SU(4) electrons at fillings 1/5, 4/5 and 4/3 of the n = 1 Landau level, with bare Coulomb repulsion

Electrons with four degenerate flavours on the infinite plane are confined to the n = 1 Landau level, with ν particles per flux quantum. Lengths are in magnetic lengths ℓ, and energies in e²/ℓ. The pair potential is v(r) = 1/r, with transform v̂(k) = 2π/k. The level's form factor is F = 1 − (1/2)x, with x = k². We bound ε, the least interaction energy per particle less the uniform mean field, over all flavour states, in this projected model.

Bounds are rounded outwards: lower ones and their terms down, and upper ones (the trial states' energies) up. Gaps and percentages come from the printed numbers.

The guiding centres Rⱼ have a structure factor s = ⟨|Σⱼ exp(ik·Rⱼ)|²⟩/N ≥ 0, averaged over angles and without the mean density's peak. Write x = k² and [f] = ∫s f exp(−x/2) dx. A particle has on average aₘ = 2ν − 2(−1)ᵐ + [Lₘ] ≥ 0 partners of relative angular momentum m, with Laguerre's Lₘ(x). Swapping a pair's flavours gives −(−1)ᵐ, so the SU(4) generators' structure factor, also nonnegative, has moments [Lₘ]′ = 15/2 − (5/4)aₘ for even m and −15/2 + (3/4)aₘ for odd m. With U = (1 − (1/2)x)²/(2√x), ε = ε₀ + [U]/2, where ε₀ = −½∫U exp(−x/2) dx = −0.469993, rounded down. Since s ≥ 0, any W ≤ U has [W] ≤ [U], and any Y ≥ 0 has [Y] ≥ 0. A certificate is a W whose moment the constraints bound from below. Interval arithmetic proves each inequality for all x > 0.

ν = 1/5.
W = 0.154L₀ + 0.035L₁ + 0.114L₂ + 0.021L₃ = 0.324 − 0.326x + 0.177x²/2 − 0.021x³/6 ≤ U

x | 0.5 | 1 | 1.8 | 4 | 7.6 | 10 | 15
U | 0.3977 | 0.1250 | 0.0037 | 0.2500 | 1.422 | 2.530 | 5.454
W | 0.1827 | 0.0830 | 0.0035 | 0.2120 | 1.422 | 2.414 | 3.534

So [W] = 0.424 − 0.648ν + 0.154a₀ + 0.035a₁ + 0.114a₂ + 0.021a₃, and ε ≥ −0.47000 + 0.14720 = −0.32280.

ν = 4/5.
W = 0.08L₀ + 0.079L₂ + 0.005L₃ = 0.164 − 0.173x + 0.094x²/2 − 0.005x³/6 ≤ U

x | 0.5 | 1 | 2.1 | 4 | 7 | 10 | 18.4
U | 0.3977 | 0.1250 | 0.0009 | 0.2500 | 1.181 | 2.530 | 7.838
W | 0.0891 | 0.0372 | 0.0003 | 0.1707 | 0.9702 | 2.301 | 7.702

So [W] = 0.308 − 0.328ν + 0.08a₀ + 0.079a₂ + 0.005a₃, and ε ≥ −0.47000 + 0.02280 = −0.44720.

ν = 4/3. No short certificate was found that gains much.

Upper bounds come from Hartree–Fock states with full flavours and one partly filled. Uniform occupation f of a flavour gives its particles fε₀.

State | ν = 1/5 | ν = 4/5 | ν = 4/3
uniform occupation | −0.0939 | −0.3759 | −0.3916
stripes | −0.2539 (period 5.4) | −0.4159 (period 5.4) | −0.4284 (period 5.1)
triangular Wigner crystal | −0.2887 | −0.4246 (of holes) | −0.4316
triangular crystal of 2-particle bubbles | −0.2372 | −0.4118 (of holes) | −0.4306
triangular crystal of 3-particle bubbles | – | – | −0.4227

Optimized lower bounds follow, first from the pair constraints up to a given m, and last with one group of them left out.

Constraints | ν = 1/5 | ν = 4/5 | ν = 4/3 | Time
s ≥ 0 alone | −0.4700 | −0.4700 | −0.4700 | –
m ≤ 1 | −0.4700 | −0.4700 | −0.4700 | 0.07 s
m ≤ 3 | −0.3227 | −0.4467 | −0.4700 | 0.09 s
m ≤ 5 | −0.3104 | −0.4444 | −0.4700 | 0.1 s
m ≤ 7 | −0.3086 | −0.4443 | −0.4700 | 0.1 s
m ≤ 11 | −0.3086 | −0.4442 | −0.4700 | 0.2 s
m ≤ 15 | −0.3085 | −0.4442 | −0.4700 | 0.2 s
m ≤ 19 | −0.3083 | −0.4442 | −0.4700 | 0.3 s
m ≤ 18 without aₘ ≥ 0 | −0.4700 | −0.4700 | −0.4700 | –
m ≤ 19 without the flavour channel | −0.3083 | −0.4442 | −0.4700 | –

With gaps relative to the best trial energy:
At ν = 1/5, −0.3083 ≤ ε ≤ −0.2887 (6.8%); at maximal polarization, the pair constraints of the one partly filled flavour give ε ≥ −0.3081.
At ν = 4/5, −0.4442 ≤ ε ≤ −0.4246 (4.6%); at maximal polarization, the pair constraints of the one partly filled flavour give ε ≥ −0.4296.
At ν = 4/3, −0.4700 ≤ ε ≤ −0.4316 (8.9%); at maximal polarization, the pair constraints of the one partly filled flavour give ε ≥ −0.4412.

The first amplitudes at the relaxations' optima are uncertified, and 0 means under 0.0005. They're left out for ν = 4/3.

m | 0 | 1 | 2 | 3 | 4 | 5 | 6 | 7
pseudopotential Vₘ | 0.609 | 0.415 | 0.450 | 0.315 | 0.264 | 0.232 | 0.210 | 0.194
ν = 1/5: aₘ with pair constraints | 0 | 0 | 0 | 0 | 0 | 0 | 0 | 0
in the best trial state | 0 | 0.01 | 0 | 0.17 | 0 | 0.71 | 0 | 1.38
ν = 4/5: aₘ with pair constraints | 0 | 3.07 | 0 | 0.93 | 4.29 | 0 | 0 | 4.84
in the best trial state | 0 | 3.00 | 0 | 3.04 | 0 | 3.18 | 0 | 3.35